Two-electron density-matrix bounds for triplet PtF₆, (12e, 9o)

The model geometry, chosen for the triplet, is Oh, with these bond lengths in Å: each Pt–F 1.85. H is the Coulomb Hamiltonian of 12 electrons in the 9 natural orbitals of a ³B₂g CASSCF/def2-SVP (core potential on Pt) solution, with 30 inner orbitals (8 ag, 1 b₁g, 2 b₂g, 1 b₃g, 6 b₁u, 6 b₂u, 6 b₃u) kept full. This finite model is defined by its integrals in double precision, and its lower bounds say nothing about the continuum.

Orbitals (D2h labels; main atomic weights):
1 (b₂g): Pt 5d
2 (b₁g): π(Pt–F3, Pt–F6); F3/F6 2p 63%, Pt 5d 36%
3 (b₃g): π(Pt–F1, Pt–F4); F1/F4 2p 63%, Pt 5d 36%
4 (ag): σ(Pt–F); F1/F3/F4/F6 2p 60%, Pt 5d 32%
5 (ag): σ(Pt–F); F1/F3/F4/F6 2p 55%, Pt 5d 42%
6 (b₁g): π*(Pt–F); Pt 5d 58%, F3/F6 2p 30%
7 (b₃g): π*(Pt–F); Pt 5d 58%, F1/F4 2p 30%
8 (ag): σ*(Pt–F); Pt 5d 48%, F1/F3/F4/F6 2p 44%
9 (ag): σ*(Pt–F); Pt 5d 40%, F1/F3/F4/F6 2p 21%, F2/F5 2p 20%, non-valence 10%

The determinant Φ with occupations |222221100⟩ and unpaired spins up lies at −714.1417 hartree. E is H's lowest triplet eigenvalue, in millihartree (mEh) from there, and −E will be called the correlation energy. How closely does each positivity condition bound E, and what does it forbid?

Energy bounds are rounded outwards (lower ones down, upper ones up). The gaps and percentages that follow come from the printed numbers, and are rounded down where marked ≥.

⟨H⟩ is linear in the one- and two-electron density matrices (the moments), so its minimum under conditions that every state obeys is a lower bound, here certified in interval arithmetic. The minimizing moments are called the optimum. With annihilators a, occupations n = a†a and their total N, ⟨B†B⟩ ≥ 0 for any linear combination B of monomials aa (D), a†a† (Q) or a†a (G). For aaa (T1) or a†aa (T2), the three-electron terms cancel in ⟨B†B + BB†⟩ ≥ 0. With S_z = S = 1, the sum rules are ⟨X(N↑ − 7)⟩ = ⟨X(N↓ − 5)⟩ = ⟨XS₊⟩ = 0 for X = 1 or a†a. They fix 21 ↑↑, 35 ↑↓ and 10 ↓↓ electron pairs, and 1, 8 and 6 hole pairs. The 1,279 distinct moments fill blocks of these sizes.
operators | Ag | B₁g | B₂g | B₃g
D, Q, ΔS_z = 0 | 25 | 20 | 16 | 20
D, Q, ΔS_z = ±1 | 8 | 10 | 8 | 10
G, ΔS_z = 0 | 50 | 40 | 32 | 40
G, ΔS_z = ±1 | 25 | 20 | 16 | 20
T1, ΔS_z = ±1/2 | 80 | 82 | 80 | 82
T1, ΔS_z = ±3/2 | 16 | 22 | 24 | 22
T2, ΔS_z = ±1/2 | 276 | 264 | 249 | 264
T2, ΔS_z = ±3/2 | 80 | 82 | 80 | 82

H couples Φ by V = 144 mEh to a function with occupations |222111111⟩ that lies Δ = 1304 above it, so those two alone reach about Δ/2 − √(V² + Δ²/4) = −16. Full CI (852 ³B₂g functions) gives a state Ψ with the leading weights |222221100⟩ 0.937, |222111111⟩ 0.0080, |212212110⟩ 0.0077, |221211210⟩ 0.0077, |212122101⟩ 0.0059, |221121201⟩ 0.0059 and occupations 1.995, 1.979, 1.979, 1.965, 1.956, 1.022, 1.022, 0.049, 0.035. Ψ proves E ≤ −75.303 and is numerically exact, so a lower bound's gap to that is its own slack. Among cheaper upper bounds, CISD (108 functions) gives −70.4, CISDT (398 functions) gives −72.4 and CISDTQ (720 functions) gives −75.03, with excitations counted by orbital occupations.

In the ladder, Pauli caps each spin orbital at one electron. An eigenvalue is the least value of a condition's mean square over B with coefficients of norm 1, and the last column has those below −10⁻⁵ of the next two conditions, at each optimum.
conditions | E ≥ | gap | gap over −E | seconds | eigenvalues
D | −5810 | 5734.697 | 7615% | 1.8 | Q −4.2, G −27
D+Pauli | −5067 | 4991.697 | 6629% | 1.4 | Q −1.0, G −9.0
DQ | −388 | 312.697 | 415% | 1.8 | G −1.1, T1 −0.24
DG | −91.09 | 15.787 | 21% | 2.6 | Q −0.030, T1 −0.028
DQG | −81.12 | 5.817 | 7.7% | 2.9 | T1 −0.0057, T2 −0.011
DQG+T1 | −78.78 | 3.477 | 4.6% | 5.6 | T2 −0.0033
DQG+T2 | −75.764 | 0.461 | 0.61% | 39 | T1 −0.00001
DQG+T1+T2 | −75.764 | 0.461 | 0.61% | 43 | –

D alone lets orbital 5 [σ(Pt–F)] hold 5.19 electrons, and Pauli closes 13% of the D gap.

The D+Pauli optimum violates Q, for example on orbitals 6, 7 [π*(Pt–F)]. For B = a†₆↑a†₇↑, B†B = (1−n₆↑)(1−n₇↑) = 1 − n₆↑ − n₇↑ + n₆↑n₇↑ has the rounded mean 0.000 in Ψ, but −1.000 in that optimum. In all, Q closes 94% of the D+Pauli gap. Imposing this inequality alone gains next to nothing. All of Q on these 2 orbitals gives E ≥ −5028, or 0.8% of the gain from Q.

The DQ optimum violates G, for example on orbitals 4, 5 [σ(Pt–F)] and 8, 9 [σ*(Pt–F)]. Take B₁ = a†₉↑a₄↑, B₂ = a†₈↑a₅↑ and B₃ = a†₅↓a₈↓.
rounded mean of | Ψ | DQ
B₁†B₁ = n₄↑(1−n₉↑) = n₄↑ − n₄↑n₉↑ | 0.976 | 0.884
B₂†B₂ = n₅↑(1−n₈↑) = n₅↑ − n₅↑n₈↑ | 0.969 | 0.879
B₃†B₃ = (1−n₅↓)n₈↓ = n₈↓ − n₅↓n₈↓ | 0.016 | 0.109
B₁†B₂ = a†₄↑a₉↑a†₈↑a₅↑ = −a†₄↑a†₈↑a₉↑a₅↑ | −0.015 | −0.001
B₁†B₃ = a†₄↑a₉↑a†₅↓a₈↓ = −a†₄↑a†₅↓a₉↑a₈↓ | 0.052 | 0.309
B₂†B₃ = a†₅↑a₈↑a†₅↓a₈↓ = a†₅↑a†₅↓a₈↓a₈↑ | −0.076 | −0.312
For B = B₁ − B₂ − 3B₃, the last column gives ⟨B†B⟩ = 0.884 + 0.879 + 9×0.109 + 2×0.001 − 6×0.309 − 6×0.312 = −0.980, against 1.351 in Ψ. In all, G closes 98% of the DQ gap. Imposing this 3×3 block alone gives E ≥ −381, or 2.3% of the gain from G. All of G on these 4 orbitals gives E ≥ −328, or 20% of that gain.

The DG optimum violates Q, for example on orbitals 1 [Pt 5d] and 9 [σ*(Pt–F)]. Take B₁ = a†₉↑a†₉↓ and B₂ = a†₁↑a†₁↓.
rounded mean of | Ψ | DG
B₁†B₁ = (1−n₉↑)(1−n₉↓) = 1 − n₉↑ − n₉↓ + n₉↑n₉↓ | 0.970 | 0.959
B₂†B₂ = (1−n₁↑)(1−n₁↓) = 1 − n₁↑ − n₁↓ + n₁↑n₁↓ | 0.001 | −0.002
B₁†B₂ = a₉↓a₉↑a†₁↑a†₁↓ = a†₁↑a†₁↓a₉↓a₉↑ | −0.034 | −0.097
The last column's −0.002 for B₂ is already impossible, and the cross term makes it worse. For B = B₁ + 6B₂, ⟨B†B⟩ = 0.959 − 36×0.002 − 12×0.097 = −0.277, against 0.598 in Ψ. In all, Q closes 63% of the DG gap. Imposing this 2×2 block alone gives E ≥ −90.63, or 4.6% of the gain from Q. All of Q on these 2 orbitals gives E ≥ −90.42, or 6.7% of that gain.

The DQG optimum violates T1, for example on orbitals 4, 5 [σ(Pt–F)] and 8 [σ*(Pt–F)]. For B = a₈↓a₅↓a₄↓ (braces are anticommutators), {B†, B} = n₄↓n₅↓n₈↓ + (1−n₄↓)(1−n₅↓)(1−n₈↓) = 1 − n₄↓ − n₅↓ − n₈↓ + n₄↓n₅↓ + n₄↓n₈↓ + n₅↓n₈↓ has the mean 0.001 in Ψ, but −0.003 in that optimum. In all, T1 closes 40% of the DQG gap. Imposing this inequality alone gives E ≥ −81.09, or 1.3% of the gain from T1. All of T1 on these 3 orbitals gives E ≥ −81.09, or 1.3% of that gain.

The DQG optimum violates T2, for example on orbitals 4, 5 [σ(Pt–F)] and 8, 9 [σ*(Pt–F)]. Take B₁ = a†₉↑a₉↓a₄↓ and B₂ = a†₉↑a₈↓a₅↓.
rounded mean of | Ψ | DQG
{B₁†, B₁} = n₄↓(1−n₉↑)n₉↓ + (1−n₄↓)n₉↑(1−n₉↓) = n₉↑ − n₄↓n₉↑ + n₄↓n₉↓ − n₉↑n₉↓ | 0.0043 | 0.0045
{B₂†, B₂} = n₅↓n₈↓(1−n₉↑) + (1−n₅↓)(1−n₈↓)n₉↑ | 0.0047 | −0.0004
{B₁†, B₂} = [(1−n₉↑) + n₉↑]a†₄↓a†₉↓a₈↓a₅↓ = a†₄↓a†₉↓a₈↓a₅↓ | 0.0037 | 0.0029
The last column's −0.0004 for B₂ is already impossible, and the cross term makes it worse. For B = B₁ − 2B₂, ⟨B†B + BB†⟩ = 0.0045 − 4×0.0004 − 4×0.0029 = −0.0087, against 0.0083 in Ψ. In all, T2 closes 92% of the DQG gap. Imposing this 2×2 block alone gives E ≥ −81.10, or 0.4% of the gain from T2. All of T2 on these 4 orbitals gives E ≥ −80.51, or 11% of that gain.

The DQG+T1 optimum violates T2, for example on orbitals 4, 5 [σ(Pt–F)] and 8, 9 [σ*(Pt–F)]. Take B₁ = a†₉↑a₈↓a₄↓ and B₂ = a†₉↑a₉↓a₅↓.
rounded mean of | Ψ | DQG+T1
{B₁†, B₁} = n₄↓n₈↓(1−n₉↑) + (1−n₄↓)(1−n₈↓)n₉↑ = n₉↑ + n₄↓n₈↓ − n₄↓n₉↑ − n₈↓n₉↑ | 0.01618 | 0.01816
{B₂†, B₂} = n₅↓(1−n₉↑)n₉↓ + (1−n₅↓)n₉↑(1−n₉↓) | 0.01122 | 0.00956
{B₁†, B₂} = [(1−n₉↑) + n₉↑]a†₄↓a†₈↓a₉↓a₅↓ = a†₄↓a†₈↓a₉↓a₅↓ | 0.01260 | 0.01337
In the last column the cross term's size exceeds the Cauchy–Schwarz limit √(0.01816×0.00956) = 0.01318. For B = 2B₁ − 3B₂, ⟨B†B + BB†⟩ = 4×0.01816 + 9×0.00956 − 12×0.01337 = −0.00176, against 0.01450 in Ψ. In all, T2 closes 87% of the DQG+T1 gap. Imposing this 2×2 block alone gains next to nothing. All of T2 on these 4 orbitals gives E ≥ −78.66, or 4.0% of the gain from T2.

The optima's moments, here and above, are uncertified. In this selection, n with no arrow counts both spins, and S is an orbital's spin.
rounded mean of | Ψ | DQG+T1+T2 | DQG+T1 | DQG | DQ
n₁ | 1.995 | 1.994 | 1.986 | 1.983 | 1.972
n₂, n₃ | 1.979 | 1.978 | 1.976 | 1.975 | 1.876
n₄ | 1.965 | 1.964 | 1.962 | 1.962 | 1.782
n₅ | 1.956 | 1.955 | 1.953 | 1.952 | 1.779
n₆, n₇ | 1.022 | 1.022 | 1.026 | 1.028 | 1.128
n₈ | 0.049 | 0.050 | 0.056 | 0.056 | 0.230
n₉ | 0.035 | 0.036 | 0.038 | 0.042 | 0.228
a†₈↑a†₈↓a₅↓a₅↑ | −0.076 | −0.078 | −0.091 | −0.098 | −0.312
a†₉↑a†₉↓a₄↓a₄↑ | −0.052 | −0.053 | −0.063 | −0.065 | −0.311
a†₈↑a†₈↓a₄↓a₄↑ | −0.035 | −0.035 | −0.029 | −0.027 | −0.011
S₆·S₇ | 0.240 | 0.239 | 0.238 | 0.238 | 0.210
S₅·S₈ | −0.014 | −0.013 | −0.012 | −0.010 | −0.001

So −75.764 ≤ E ≤ −75.303. CISD provably holds at least 70.4/81.12 ≥ 86.7% of the correlation energy by DQG, and 70.4/75.764 ≥ 92.9% by DQG+T1+T2.